Certified correlations of the spin-1 Heisenberg chain of linked triangles

Each cell n ∈ ℤ has spins aₙ, bₙ and cₙ of length 1 (ħ = 1), and

H = Σₙ [aₙ·bₙ + bₙ·cₙ + aₙ·cₙ + cₙ·aₙ₊₁].

Bound the mean of O = aₙ·cₙ, averaged over n, in every ground state, and then other correlations.

Bounds are rounded outwards (lower ones down, upper ones up). Widths come from the printed bounds.

The spectrum of O runs from −2 to 1. A matrix-product state of bond dimension χ = 48 has energy at most U = −3.7374 per cell. A ground state of H is a trial state for H + tΣₙO, so if that operator's energy is at least L(t), then t⟨O⟩ ≥ L(t) − U.

For t = 0.5, that operator is the sum of the translates of

K = a₂·b₂ + b₂·c₂ + 1.5 a₂·c₂ + 0.5 c₁·a₂ + 0.5 c₂·a₃.

The lowest sectors of K begin at −4.222 for total spin 0, −4.2501 for 1 and −4.091 for 2. So ⟨O⟩ ≥ (−4.251 + 3.7374)/0.5 ≥ −1.028.

For t = −0.25, take

K = a₂·b₂ + b₂·c₂ + 0.75 a₂·c₂ + 0.5 c₁·a₂ + 0.5 c₂·a₃.

The lowest sectors of K begin at −3.736 for total spin 0, −3.8245 for 1 and −3.220 for 2. So ⟨O⟩ ≤ (−3.825 + 3.7374)/(−0.25) ≤ 0.351.

Averaged over translations, any state's density matrix on the consecutive sites a₁, b₁, c₁, a₂, b₂, c₂, a₃ (written a₁…a₃) has equal marginals on its first and last four spins. Minimizing the energy over all such matrices, at round values of t picked with hindsight from the optimization below, gives:

t | L(t) | ⟨O⟩
−0.5 | −3.899 | ≤ 0.324
−0.2 | −3.7735 | ≤ 0.181
−0.1 | −3.7630 | ≤ 0.256
0.1 | −3.8191 | ≥ −0.817
0.2 | −3.8828 | ≥ −0.727
0.5 | −4.157 | ≥ −0.840

With t optimized for each side, and shown rounded, the interval closes as follows. Each row rests on separate certificates, which are not printed. Widths are fractions of the operator's spectral range.

best cluster tried of each length, by L(0) | L(0) | best t (lower, upper) | ⟨O⟩ | width | time
a₁…a₂ | −4.00001 | 1.049, −1.097 | −1.399 to 0.908 | 77% | 0.7 s
c₁…a₃ | −3.845 | 0.3844, −0.3162 | −1.012 to 0.332 | 45% | 0.09 s
a₁…c₂ | −3.845 | 0.389, −0.316 | −1.003 to 0.329 | 44% | 0.2 s
a₁…a₃ | −3.778 | 0.1996, −0.1827 | −0.727 to 0.179 | 30% | 2 s

Without any U, a₁…a₃ allows −2 to 1; with U = −2.49999 (χ = 1), −1.913 to 1; with U = −3.555 (χ = 2), −1.184 to 0.671; with U = −3.66 (χ = 4), −0.988 to 0.465.

The same method bounds other means. The last two columns, from the density matrix that gives L(0) and from the trial state, are uncertified.

operator | spectral range | proved on a₁…a₃ | width | at L(0) | trial state
aₙ·bₙ | 3 | −1.240 to −0.826 | 14% | −1.045 | −1.121
aₙ·cₙ | 3 | −0.727 to 0.179 | 30% | −0.285 | −0.051
cₙ·aₙ₊₁ | 3 | −1.596 to −1.143 | 15% | −1.398 | −1.445
(aₙ·bₙ)² | 3 | 1.221 to 1.986 | 26% | 1.535 | 1.690
(cₙ·aₙ₊₁)² | 3 | 2.084 to 2.900 | 27% | 2.487 | 2.520
bₙ·aₙ₊₁ | 3 | 0.209 to 0.731 | 17% | 0.491 | 0.502
aₙ·aₙ₊₁ | 3 | −0.106 to 0.579 | 23% | 0.269 | 0.159
bₙ·bₙ₊₁ | 3 | −1.182 to 0.032 | 40% | −0.695 | −0.480
aₙ·bₙ₊₁ | 3 | −0.540 to 0.598 | 38% | 0.302 | 0.077

These averages over n have consequences. The spins cₙ and aₙ₊₁ are entangled for at least some n, as −1.143 < −1, the limit for separable states. The signs of ⟨aₙ·cₙ⟩, ⟨aₙ·aₙ₊₁⟩, ⟨bₙ·bₙ₊₁⟩ and ⟨aₙ·bₙ₊₁⟩ stay open.